Free energy of a spin-1/2 Heisenberg cluster of seven sites

Quantum spins a, b, c, d, e, f, g of size 1/2 have H = ΣJ S·S′ = a·b + a·d + a·e + a·f + a·g + 3 (b·c + b·d + b·e + c·f + c·g). With ħ and Boltzmann's constant 1, bound F = −T ln Z at T = 1.

Bounds are rounded outwards (lower ones down, upper ones up), and the gaps between them come from the printed numbers.

There are 2⁷ = 128 states. With X = S(S + 1) = 3/4, the means mₙ of Hⁿ over them are m₁ = 0, m₂ = ΣJ²XX′/3 = (5×(3/4)² + 5×9×(3/4)²)/3 = 75/8 and, with two triangles, abd and abe, m₃ = (2/3)ΣΠ(JX) − ΣJ³XX′/6 = (2/3)(2×81/64) − (315/4)/6 = −183/16. Exact integer traces give the next ones as 6687/32, −19335/32, 214215/32, −117621/4.

Adding angular momenta, a·(b + d + e + f + g) ≥ −7/4, 3 c·(b + f + g) ≥ −15/4 and 3 b·(d + e) ≥ −3, so H ≥ −17/2. Parallel spins give the ceiling 5.

Z/128 is the mean over the spectrum of φ(x) = exp(−x), whose derivatives alternate in sign. A Gauss, Radau or Lobatto rule replaces the spectrum by a few weighted nodes with the same first K moments. It fixes none, one or both of those two ends as nodes, and the others are the roots of an orthogonal polynomial. By Hermite's remainder it overestimates Z if it has a node at −17/2, and otherwise underestimates it.
K = 2: Radau gives (75/653) φ(−17/2) + (578/653) φ(75/68) ≈ 564.5 + 0.3, so F ≥ −11.189.
   Radau gives (8/11) φ(−15/8) + (3/11) φ(5) ≈ 4.742 + 0.002, so F ≤ −6.408.
K = 3: Lobatto gives 0.05798 φ(−17/2) + 0.7470 φ(−171/265) + 0.1950 φ(5) ≈ 285.0 + 1.4 + 0.001, so F ≥ −10.510.
   Gauss, from the roots of 200x² + 244x − 1875, gives 0.4023 φ(−3.732) + 0.5977 φ(2.512) ≈ 16.80 + 0.05, so F ≤ −7.676.
K = 4: Radau, from the roots of 10501x² − 6614x − 77022, gives 0.0290352 φ(−17/2) + 0.49630 φ(−2.4116) + 0.474666 φ(3.0414) ≈ 142.7 + 5.5 + 0.02, so F ≥ −9.851.
   Radau, from the roots of 8690x² + 33455x − 38619, gives 0.25116 φ(−4.7796) + 0.62496 φ(0.9298) + 0.12388 φ(5) ≈ 29.90 + 0.25 + 0.0008, so F ≤ −8.258.
K = 5: Lobatto, from the roots of 406488x² + 876593x − 2250621, gives 0.015940 φ(−17/2) + 0.32925 φ(−3.667) + 0.55341 φ(1.510) + 0.10140 φ(5) ≈ 78.34 + 12.88 + 0.12 + 0.0007, so F ≥ −9.367.
   Gauss, from the roots of x³ + 2.2595x² − 19.533x − 9.7456, gives 0.16468 φ(−5.4927) + 0.5241 φ(−0.4781) + 0.3112 φ(3.711) ≈ 40.00 + 0.85 + 0.01, so F ≤ −8.562.
K = 6: Radau, from the roots of x³ − 0.0008575x² − 18.11x + 6.834, gives 0.010171 φ(−17/2) + 0.2395 φ(−4.433) + 0.5154 φ(0.3804) + 0.2349 φ(4.053) ≈ 49.99 + 20.16 + 0.35 + 0.004, so F ≥ −9.108.
   Radau, from the roots of x³ + 5.9790x² − 5.2142x − 26.275, gives 0.10055 φ(−6.1304) + 0.3742 φ(−1.996) + 0.4427 φ(2.147) + 0.08257 φ(5) ≈ 46.21 + 2.75 + 0.05 + 0.0006, so F ≤ −8.744.

Twenty traces took <0.01 s. Gaps are relative to −T ln 128 − F, which is 3.99 at the last row's midpoint, and some odd K are skipped.
K | F ≥ | F ≤ | gap
6 | −9.108 | −8.744 | 9.1%
7 | −8.929 | −8.800 | 3.2%
8 | −8.875 | −8.829 | 1.2%
9 | −8.850 | −8.837 | 0.33%
10 | −8.8443 | −8.8406 | 0.093%
12 | −8.84156 | −8.84137 | 0.0048%
14 | −8.8414199 | −8.8414129 | 0.00018%
15 | −8.84141487 | −8.84141390 | 2.4×10⁻⁵%
For the lower bound at K = 6, the bond-by-bond floor −15 gives −11.331, and the floor −7.35 from a certified diagonalization gives −8.936.

The susceptibility has χT = tr M²e^(−H/T)/Z, with M = ΣSᶻ. The same rules bound that trace, on the spectrum weighted by M², and it is divided by the opposite bound on Z. The mean of M² over all states is ΣX/3 = 7/4, that of M²H is (2/9)ΣJXX′ = 5/2, and higher powers of H give 595/32, 2569/64, 46087/128, 2905/4. With K = 12:
T | F ≥ | F ≤ | χT ≥ | χT ≤
4 | −20.652 | −20.651 | 1.214 | 1.215
2 | −12.116 | −12.115 | 0.877 | 0.878
1 | −8.842 | −8.841 | 0.544 | 0.546
1/2 | −7.84 | −7.81 | 0.30 | 0.35
1/4 | −7.83 | −7.49 | 0.05 | 1.82